Temple and Lehmann bounds for a charge with two screening lengths in the s wave

In the continuum in three dimensions, H = −½∇² + V(r) in atomic units, with V(r) = −(30e^(−r) + 2e^(−4r))/r. Bound the lowest level E with ℓ = 0, using N-term polynomials in r times r e^(−30r) or in r² times r e^(−300r²) as reduced radial functions. Errors are relative to the binding energy.

Bounds are rounded outwards (lower ones down, upper ones up), and Temple's parameter ρ is rounded down. Errors and the gap come from the printed numbers.

Temple's bound, E ≥ ⟨H⟩ − σ²/(ρ − ⟨H⟩) with σ² = ⟨H²⟩ − ⟨H⟩², follows from (H − E)(H − ρ) ≥ 0. It needs a ρ above ⟨H⟩ and no higher than the rest of this sector's spectrum. Interval arithmetic shows V ≥ −32/r. That Coulomb potential, a constant plus ½[−b/r] with b = 64, adds ½[−b²/(2n + 2)²] to that constant for n nodes. It therefore has its second level at ½[−(64/4)²] ≈ −128.0, so take ρ = −128. For reference, node counting gives −475.381899 < E < −475.381898. The tables give the N-term Ritz upper bound, that state's variance and Temple bound, and Lehmann's lower bound. Brackets give errors from the middle of the node count's interval.

For u = r e^(−30r), Hu/u = 30/r − 450 − 30e^(−r)/r − 2e^(−4r)/r. ⟨1/r⟩ = 30, ⟨e^(−r)/r⟩ = 108000/3721 ≈ 29.0244558 and ⟨e^(−4r)/r⟩ = 3375/128 = 26.3671875, so ⟨H⟩ ≈ −473.46805. The square is 900/r² − 27000/r + 202500 − 1800e^(−r)/r² + 27000e^(−r)/r + 900e^(−2r)/r² − 120e^(−4r)/r² + 1800e^(−4r)/r + 120e^(−5r)/r² + 4e^(−8r)/r², so ⟨H²⟩ ≈ 1620000.00 − 810000.00 + 202500.00 − 3186885.25 + 783660.31 + 1567741.94 − 202500.00 + 47460.94 + 199384.62 + 6352.94 ≈ 227715.5 and σ² ≈ 3543.5. Temple subtracts 3543.5/345.47 ≈ 10.26.
With u normalized and ru added, the matrices of 1, H and H² are S ≈ [[1, 0.05], [0.05, 0.00333333]], H ≈ [[−473.468, −22.6966], [−22.6966, −0.981279]] and G ≈ [[227715, 12126.6], [12126.6, 1144.31]]. From the unrounded entries, Ritz's equation is λ² + 347.816095λ − 60637.1702 ≈ 0. Lehmann's bound, the best Temple bound in the span, is the root below ρ of det(G − ρH − λ(H − ρS)), here λ² − 1947.28649λ − 1151728.39 ≈ 0.
N | Ritz | its σ² | its Temple bound | Lehmann
1 | −473.46 (0.40%) | 3540 | −483.8 (1.8%) | −483.8 (1.8%)
2 | −475.3731 (0.0019%) | 35.2 | −475.475 (0.020%) | −475.395 (0.0028%)
3 | −475.381861 (7.9×10⁻⁶%) | 0.229 | −475.38253 (0.00013%) | −475.381962 (0.000013%)
At N = 3, the Ritz state's innermost 1% of probability carries 77% of σ², and its outermost 1% carries 4%. The node count's ρ = −95 would take Lehmann's bound to −475.381928 (6.2×10⁻⁶%).

For u = r e^(−300r²), Hu/u = 900 − 180000r² − 30e^(−r)/r − 2e^(−4r)/r. ⟨r²⟩ = 1/400 = 0.0025, ⟨e^(−r)/r⟩ ≈ 26.662155 and ⟨e^(−4r)/r⟩ ≈ 23.982946, so ⟨H⟩ ≈ −397.831. The square is 810000 − 324000000r² + 32400000000r⁴ − 54000e^(−r)/r + 10800000r e^(−r) + 900e^(−2r)/r² − 3600e^(−4r)/r + 720000r e^(−4r) + 120e^(−5r)/r² + 4e^(−8r)/r², so ⟨H²⟩ ≈ 810000.0 − 810000.0 + 337500.0 − 1439756.3 + 471322.4 + 1031995.0 − 86338.6 + 26777.4 + 128808.5 + 4029.4 ≈ 474338 and σ² ≈ 316070. Temple subtracts 316070/269.83 ≈ 1171.4.
Adding r²u gives S ≈ [[1, 0.0025], [0.0025, 0.0000104167]], H ≈ [[−397.831, −1.00861], [−1.00861, −0.00110267]] and G ≈ [[474338, 665.831], [665.831, 3.03451]]. From the unrounded entries, Ritz's equation is λ² + 48.8845λ − 138869 ≈ 0. Lehmann's is λ² + 104.659λ − 1746790 ≈ 0.
N | Ritz | its σ² | its Temple bound | Lehmann
1 | −397.8 (16%) | 316000 | −1570 (230%) | −1570 (230%)
2 | −397.8 (16%) | 311300 | −1552 (226%) | −1376 (189%)
3 | −442 (7.0%) | 294000 | −1379 (190%) | −1049 (121%)
4 | −443.9 (6.6%) | 305700 | −1412 (197%) | −1005 (111%)
6 | −456.4 (4.0%) | 303600 | −1381 (191%) | −879 (85%)
8 | −462 (2.8%) | 298400 | −1356 (185%) | −811 (71%)
At N = 8 (2.4 s), the Ritz state's innermost 1% of probability carries 82% of σ², and its outermost 1% carries 1%.

With ρ = −128, the tables give at best −475.381962 ≤ E ≤ −475.381861, a gap of 0.000021%.